Testing the largest local energy for a sextic potential in three dimensions

(a) A particle in three dimensions has H = −∇² + V with V = 4r⁶ + r⁴/4 + 9r² (ħ²/2m = 1). E₀ is its lowest energy. The ground state has no node, so work among radial states. Here ∇²ψ = ψ″ + 2ψ′/r, with weight r². Let φ > 0 have −φ′/φ = W, where W = 3r/2 − 3r³. Prove or refute the claim E₀ ≤ sup Hφ/φ.
(b) A particle in three dimensions has H = −∇² + V with V = 4r⁶ + r⁴/4 + 9r² (ħ²/2m = 1). E₀ is its lowest energy with angular momentum ℓ = 1. Writing ψ = rYf(r), with Y a spherical harmonic, makes f a radial function in 5 dimensions, with ∇²f = f″ + 4f′/r and weight r⁴. Let φ > 0 stand for f and have −φ′/φ = W, where W = 3r/2 − 3r³. Prove or refute the claim E₀ ≤ sup Hφ/φ.
(c) A particle in three dimensions has H = −∇² + V with V = 4r⁶ + r⁴/4 + 9r² (ħ²/2m = 1). E₀ is its lowest energy with angular momentum ℓ = 3. Writing ψ = r³Yf(r), with Y a spherical harmonic, makes f a radial function in 9 dimensions, with ∇²f = f″ + 8f′/r and weight r⁸. Let φ > 0 stand for f and have −φ′/φ = W, where W = 3r/2 − 3r³. Prove or refute the claim E₀ ≤ sup Hφ/φ.

Bounds are rounded outwards (lower ones down, upper ones up). Gaps and percentages come from the rounded numbers as printed.

(a) The local energy is U = Hφ/φ = V + div W − W², where div W = W′ + 2W/r. Here
  div W = 9/2 − 15r² and W² = 9r⁶ − 9r⁴ + 9r²/4
  U = −5r⁶ + 37r⁴/4 − 33r²/4 + 9/2
  9/2 − U = 5r⁶ − 37r⁴/4 + 33r²/4 = 5r²(r² − 37/40)² + 1271r²/320 ≥ 0
so sup U ≤ 9/2 = 4.5. That would bound E₀ if φ were a trial state, but it is not normalizable.

The other half of Barta's inequality, E₀ ≥ inf U, holds for any other W too, and needs no decay. With W = ar, U = 4r⁶ + r⁴/4 + (9 − a²)r² + 3a, and inf U is largest near a = 3.40. For W = 7r/2,
  div W = 21/2 and W² = 49r²/4
  U = 4r⁶ + r⁴/4 − 13r²/4 + 21/2
  U − 47/5 = 4r⁶ + r⁴/4 − 13r²/4 + 11/10 = (r² − 1/2)²(4r² + 17/4) + 3/80 ≥ 0
so E₀ ≥ 47/5 = 9.4. That exceeds 9/2, so the claim is false.

Upper bound. The state ψ = e^(−ar²/2) has ⟨rⁿ⁺²⟩/⟨rⁿ⟩ = (n + 3)/(2a), and kinetic energy 3a/2. So ⟨H⟩ = 3a/2 + 105/(2a³) + 15/(16a²) + 27/(2a), which has a minimum near a = 3.99, and a = 4 gives E₀ ≤ 6 + 105/128 + 15/256 + 27/8 = 2625/256 < 10.26.

So 9.40 ≤ E₀ ≤ 10.26, a gap of 8.4% of the zero-point energy. Numerically (uncertified) E₀ ≈ 10.180. On the same scale the lower bound misses it by 7.7%, and the upper by 0.79%.

(b) The local energy is U = Hφ/φ = V + div W − W², where div W = W′ + 4W/r. Here
  div W = 15/2 − 21r² and W² = 9r⁶ − 9r⁴ + 9r²/4
  U = −5r⁶ + 37r⁴/4 − 57r²/4 + 15/2
  15/2 − U = 5r⁶ − 37r⁴/4 + 57r²/4 = 5r²(r² − 37/40)² + 3191r²/320 ≥ 0
so sup U ≤ 15/2 = 7.5. That would bound E₀ if φ were a trial state, but it is not normalizable.

With W = ar, U = 4r⁶ + r⁴/4 + (9 − a²)r² + 5a, and inf U is largest near a = 3.81. For W = 4r,
  div W = 20 and W² = 16r²
  U = 4r⁶ + r⁴/4 − 7r² + 20
  U − 33/2 = 4r⁶ + r⁴/4 − 7r² + 7/2 = (r² − 3/4)²(4r² + 56/9) + r⁴/36 + r²/12 ≥ 0
so E₀ ≥ 33/2 = 16.5. That exceeds 15/2, so the claim is false.

Upper bound. The state f = e^(−ar²/2) has ⟨rⁿ⁺²⟩/⟨rⁿ⟩ = (n + 5)/(2a), and kinetic energy 5a/2. So ⟨H⟩ = 5a/2 + 315/(2a³) + 35/(16a²) + 45/(2a), which has a minimum near a = 4.39, and a = 4 gives E₀ ≤ 10 + 315/128 + 35/256 + 45/8 = 4665/256 < 18.23.

So 16.50 ≤ E₀ ≤ 18.23, a gap of 9.6% of the height above the bottom of the well. Numerically (uncertified) E₀ ≈ 17.929. On the same scale the lower bound misses it by 8.0%, and the upper by 1.7%.

(c) The local energy is U = Hφ/φ = V + div W − W², where div W = W′ + 8W/r. Here
  div W = 27/2 − 33r² and W² = 9r⁶ − 9r⁴ + 9r²/4
  U = −5r⁶ + 37r⁴/4 − 105r²/4 + 27/2
  27/2 − U = 5r⁶ − 37r⁴/4 + 105r²/4 = 5r²(r² − 37/40)² + 7031r²/320 ≥ 0
so sup U ≤ 27/2 = 13.5. That would bound E₀ if φ were a trial state, but it is not normalizable.

With W = ar, U = 4r⁶ + r⁴/4 + (9 − a²)r² + 9a, and inf U is largest near a = 4.59. For W = 5r,
  div W = 45 and W² = 25r²
  U = 4r⁶ + r⁴/4 − 16r² + 45
  U − 33 = 4r⁶ + r⁴/4 − 16r² + 12 = (r² − 7/6)²(4r² + 4/3) + (33/4)(r² − 10/9)² ≥ 0
so E₀ ≥ 33. That exceeds 27/2, so the claim is false.

Upper bound. The state f = e^(−ar²/2) has ⟨rⁿ⁺²⟩/⟨rⁿ⟩ = (n + 9)/(2a), and kinetic energy 9a/2. So ⟨H⟩ = 9a/2 + 1287/(2a³) + 99/(16a²) + 81/(2a), which has a minimum near a = 5.10, and a = 5 gives E₀ ≤ 45/2 + 1287/250 + 99/400 + 81/10 = 71991/2000 < 36.00.

So 33.00 ≤ E₀ ≤ 36.00, a gap of 8.4% of the height above the bottom of the well. Numerically (uncertified) E₀ ≈ 35.682. On the same scale the lower bound misses it by 7.5%, and the upper by 0.89%.